Bounds on ground-state correlations in the extended Hubbard model on a two-dimensional net with triangles, 8-rings and four sites per cell at n = 1/2

Spin-½ electrons move on an infinite two-dimensional lattice with sites A, B, C and D in each cell. Each cell's bonds, with the far end's cell offset in brackets, are of four types:
  α: A–B, A–D, B–C, C–D
  β: A–C
  γ: B–D
  δ: D–D(0,1), B–B(1,1)
Coordination numbers are 3 for A and C, and 5 for B and D.

  H = Σ_bonds [−t T_ij + V n_i n_j] + Σ_sites U d_i,

with T_ij = Σ_σ (c†_iσ c_jσ + h.c.), n_i = n_i↑ + n_i↓ and d_i = n_i↑ n_i↓. Here t = 1, V = 2 and U = 6. There are n = 1/2 electrons per site, or 2 per cell, and e is the ground-state energy per site. What can be proved about ⟨d(B00)⟩ and ⟨n(B00) n(D00)⟩ and about other local means, in any ground state averaged over the translations and point symmetries of H? Sites are named by position, so B10 is site B of cell (1,0).

Bounds and proved ranges are rounded outwards (lower ends down, upper ends up). Percentages and ratios come from the printed numbers.

Averaging also over spin rotations changes none of the means bounded here. The state's expectation values (moments) have the given density, and obey four more kinds of constraint. Minimizing and maximizing a mean over all symmetric moments that do so is a semidefinite program, whose dual certifies the range.

Positivity: ⟨O†O⟩ ≥ 0 for every O on one bond, and for all linear combinations of the following. Operators are taken from windows: those of radius 0 to 3, counted in bonds, around the site A00 hold 1, 4, 8 and 24 sites. The largest supplies c_i; b_i. That of radius 2 supplies S_i; {n_i, n_i²}; c_i c_i; c†_i c_j; c_i c_j; ñ_i c_j; S_i c_j; c†_i c_j c_j; S_i S_j. Here a pair i, j is a bond; ñ_i = n_i − 1; b_iσ = (2n_i,−σ − 1)c_iσ; S is the spin. Adjoints and all spin components are included. These involve 718 moments and give e ≥ −0.7434.

Energy: a ground state lies below every trial state. Uncorrelated sites, filled at random so as to minimize just the on-site terms, have energy 1. A Hartree–Fock state with no appreciable local spins and about equal densities on equivalent sites gives e ≤ −0.6150. Separate strips holding 15/16 of the bonds, in matrix-product states of bond dimension 120, give e ≤ −0.6883. So the moments' energy is held below −0.6883.

Stationarity: ⟨[H, O]⟩ = 0 for every number-conserving O. A search among O of low degree gave 16 independent equations with no new moments, raising the bound to −0.7420. Examples follow. We write P_ij = c†_i↑ c†_i↓ c_j↓ c_j↑ + h.c., X_ij = Σ_σ (c†_iσ c_jσ + h.c.) n_i,−σ, Y_ij = Σ_σ (c†_iσ c_jσ + h.c.)(n_i,−σ − n_j,−σ)², S_ij = ½ c†_i σ c_j + h.c. (σ being the Pauli matrices) and R_kij = c†_k↑ c†_k↓ (c_i↓ c_j↑ + c_j↓ c_i↑) + h.c.
O = Σ_σ c†_iσ c_jσ − h.c., with i = B00, j = A00, gives after merging equivalent terms
  −2⟨n(A00)⟩ + 2⟨n(B00)⟩ − 4⟨X(A00,B00)⟩ + 4⟨X(B00,A00)⟩ − ⟨T(A00,C00)⟩ + ⟨T(B00,D00)⟩ − 2⟨T(A00,B11)⟩ + 4⟨n(B11) T(A00,B00)⟩ = 0.
Without stationarity, the moments found at the lowest and highest ⟨d(B00)⟩ make it −1.09 and 0.97.
O = Σ_σ n_i,−σ c†_iσ c_jσ − h.c., with i = C00, j = A00, gives after merging equivalent terms
  4⟨d(A00)⟩ + 2⟨X(A00,B00)⟩ − ⟨n(A00) n(C00)⟩ + 4⟨S(A00)·S(C00)⟩ + 2⟨P(A00,C00)⟩ + 2⟨Y(A00,C00)⟩ − ⟨n(A00) T(B00,C00)⟩ + 4⟨S(A00)·S(B00,C00)⟩ + 2⟨R(A00,B00,C00)⟩ = 0.
Without stationarity, the moments found at the lowest and highest ⟨d(B00)⟩ make it −0.03 and −0.02.

Stability: the state is a ground state of H − μN for some chemical potential μ, so ⟨O†[H − μN, O]⟩ ≥ 0. This is imposed for linear combinations of one-site operators from the window of radius 2. Since μ is unknown, they have to conserve N. For Hermitian O it is the sum rule ⟨[O, [H, O]]⟩ ≥ 0:
  O = d(B00) gives 2⟨X(B00,A00)⟩ + ⟨X(B00,D00)⟩ + 2⟨X(B00,B11)⟩ ≥ 0;
  O = n(B00) gives 2⟨T(A00,B00)⟩ + ⟨T(B00,D00)⟩ + 2⟨T(B00,B11)⟩ ≥ 0.

The table has the proved ranges as constraints are added, and then as some are weakened again.
constraints | ⟨d(B00)⟩ | ⟨n(B00) n(D00)⟩ | seconds
single bonds and energy | 0.0000 to 0.2733 | 0.000 to 0.946 | <0.1
positivity and energy | 0.0022 to 0.0674 | 0.016 to 0.241 | 4
+ stationarity | 0.0129 to 0.0459 | 0.043 to 0.197 | 4
+ stability | 0.0129 to 0.0459 | 0.043 to 0.197 | 5
all four, with the mean-field ceiling −0.6150 | 0.0090 to 0.0646 | 0.023 to 0.261 | 4
no energy ceiling | 0.0000 to 0.4468 | 0.000 to 1.765 | 4
no energy ceiling and no stability | 0.0000 to 0.4868 | 0.000 to 1.946 | 3
For ⟨d(B00)⟩, stationarity narrows the range by 49%. With no ceiling it is 14 times as wide, and there stability cuts 8.2% of the range. For ⟨n(B00) n(D00)⟩, stationarity narrows the range by 32%. With no ceiling it is 11 times as wide, and there stability cuts 9.3% of the range.

With all constraints, the proved ranges are these, beside uncertified values.
mean | bonds apart | proved range | best trial state | mean field
⟨n(B00)⟩ | 0 | 0.360 to 0.471 | 0.378 | 0.395
⟨n(A00)⟩ | 0 | 0.529 to 0.640 | 0.622 | 0.605
⟨d(B00)⟩ | 0 | 0.0129 to 0.0459 | 0.0189 | 0.0390
⟨d(A00)⟩ | 0 | 0.027 to 0.057 | 0.047 | 0.092
⟨T(A00,C00)⟩ | 1 | 0.895 to 1.188 | 1.160 | 1.210
⟨T(B00,D00)⟩ | 1 | 0.489 to 0.802 | 0.701 | 0.747
⟨T(D00,D01)⟩ | 1 | 0.082 to 0.491 | 0.154 | 0.213
⟨T(A00,B00)⟩ | 1 | 0.761 to 0.931 | 0.907 | 0.949
⟨S(A00)·S(C00)⟩ | 1 | −0.226 to −0.080 | −0.195 | −0.137
⟨S(D00)·S(D01)⟩ | 1 | −0.062 to 0.028 | −0.003 | −0.004
⟨S(A00)·S(B00)⟩ | 1 | −0.121 to −0.069 | −0.097 | −0.084
⟨S(B00)·S(D00)⟩ | 1 | −0.109 to −0.002 | −0.050 | −0.052
⟨n(B00) n(D00)⟩ | 1 | 0.043 to 0.197 | 0.078 | 0.086
⟨n(A00) n(B00)⟩ | 1 | 0.115 to 0.180 | 0.139 | 0.126
⟨n(A00) n(C00)⟩ | 1 | 0.141 to 0.303 | 0.260 | 0.183
⟨n(D00) n(D01)⟩ | 1 | 0.042 to 0.167 | 0.117 | 0.150

The sign of the spin correlation is antiferromagnetic for ⟨S(A00)·S(C00)⟩, ⟨S(A00)·S(B00)⟩ and ⟨S(B00)·S(D00)⟩, and left open for ⟨S(D00)·S(D01)⟩. The ranges prove, for instance, ⟨n(A00)⟩ > ⟨n(B00)⟩, ⟨T(A00,C00)⟩ > ⟨T(B00,D00)⟩, ⟨T(A00,C00)⟩ > ⟨T(D00,D01)⟩ and ⟨T(A00,B00)⟩ > ⟨T(D00,D01)⟩. They exclude the mean-field value of ⟨d(A00)⟩, ⟨T(A00,C00)⟩ and ⟨T(A00,B00)⟩. The energy itself is known to 3.2% of the 1.6883 gained over the uncorrelated sites: −0.7420 ≤ e ≤ −0.6883.